Ground-state energy in the plane of matter with the softened repulsion 1/(r² + 1)^(3/2)

Identical classical particles lie in the plane at mean density 1, with the pair energy v(r) = 1/(r² + 1)^(3/2). Bound e₀, the infimum of the energy per particle e over all periodic configurations, with any cell and any number of particles in it.

Bounds are rounded outwards (lower ones down, upper ones up). Gaps come from the printed bounds.

The potential is a mixture of Gaussians, v = ∫ exp(−τr²) dμ with dμ = τ^(1/2) exp(−τ) dτ/Γ(3/2). Each is positive and has a positive transform, so it contributes at least the larger of 0 and [(π/τ) − 1]/2. So split v at τ = π into the narrow part s and the wide part w, with ŵ(k) = ∫₀^π (π/τ) exp(−π²k²/τ) dμ. Poisson summation gives
e = b + ½ Σ n s(r) + ½ Σ m ŵ(k),
where n is the mean number of partners at distance r, m ≥ 0 is the Bragg intensity at |k| > 0 (1 for each reciprocal vector of a lattice), and transforms use exp(−2πik·x). Both sums are nonnegative, as in Onsager's argument, so e₀ ≥ b = [ŵ(0) − w(0)]/2 ≈ (6.2066003 − 0.9013833)/2, which rounds down to 2.6526085.

Crystals, with both sums taken over all shells and their tails bounded:
crystal | first two r (n) | ½ Σ n s | first two k (m) | ½ Σ m ŵ | e, at most
triangular | 1.075 (6), 1.861 (6) | 0.00342 | 1.075 (6), 1.861 (6) | 0.00778 | 2.66381
square | 1 (4), 1.414 (4) | 0.00413 | 1 (4), 1.414 (4) | 0.01013 | 2.66687
honeycomb | 0.877 (3), 1.52 (6) | 0.00713 | 0.76 (1.5), 1.316 (6) | 0.02686 | 2.68660
kagome | 0.931 (4), 1.612 (4) | 0.00660 | 0.62 (0.67), 1.075 (0.67) | 0.03525 | 2.69446
Carried to more digits, the first has e ≤ 2.663808909762.

The sums can't both be small. For any radial Schwartz function g, Σ n g(r) − Σ m ĝ(k) = ĝ(0) − g(0), so g ≤ s and ĝ ≥ −ŵ give Cohn and Kumar's bound e₀ ≥ b + [ĝ(0) − g(0)]/2. One shell, the same in r and k, satisfies this identity for every cubic in x = πr² times e⁻ˣ if 2x² − 9x + 6 = 0 and n = m = eˣ/(2x − 1). The larger root is x = 3.686, so r = 1.0832 and n = 6.260. A cubic can thus gain at most (6.260/2)(0.001065 + 0.002401), which rounds up to 0.0109. With x = πr² and y = πk², the transform takes x, x², x³ times e⁻ˣ to 1 − y, 2 − 4y + y², 6 − 18y + 9y² − y³ times e⁻ʸ. So
g = (−0.05088 + 0.006009x + 0.01917x² − 0.003781x³) e⁻ˣ has
ĝ = (−0.029217 − 0.014631y − 0.014859y² + 0.003781y³) e⁻ʸ.
Interval arithmetic proves both inequalities for this pair, which gains 0.0108315: e₀ ≥ 2.66344.

Optimized polynomials, verified in the same way. Gaps are relative to the correlation energy, 0.4778, by which the upper bound undercuts the 3.1416 of uncorrelated particles. The shells (uncertified) are the first with a weight over 0.001 in the relaxed optimum, the cheapest n, m ≥ 0 that obey Poisson's formula to that degree. No configuration need have them.
degree | r (n) | k (m) | lower bound | gap | seconds
3 | 1.083 (6.26) | 1.083 (6.26) | 2.663457 | 0.074% | 0.06
7 | 1.075 (6.03), 1.92 (9.31) | 1.075 (6.03), 1.92 (9.31) | 2.6637740 | 0.0073% | 0.09
11 | 1.075 (6.01), 1.884 (7.32) | 1.075 (6.01), 1.884 (7.32) | 2.6637983 | 0.0022% | 0.1
19 | 1.075 (6), 1.861 (6) | 1.075 (6), 1.861 (6) | 2.663808887 | 4.8×10⁻⁶% | 0.2
31 | 1.075 (6), 1.861 (6) | 1.075 (6), 1.861 (6) | 2.663808909712 | 1.0×10⁻⁸% | 0.4
So 2.663808909712 ≤ e₀ ≤ 2.663808909762.

With the g of degree 31, Σ n (s − g) is at most twice the gap of 5.0×10⁻¹¹ in any configuration at least as good as the best crystal here. For r ≤ 0.85, s − g ≥ 0.0037, so a particle averages at most 2.8×10⁻⁸ partners there, where an ideal gas has 2.3. For r ≤ 0.95, s − g ≥ 0.00082, so a particle averages at most 1.3×10⁻⁷ partners there, where an ideal gas has 2.8. For 1.25 ≤ r ≤ 1.55, s − g ≥ 0.00018, so a particle averages at most 5.6×10⁻⁷ partners there, where an ideal gas has 2.6.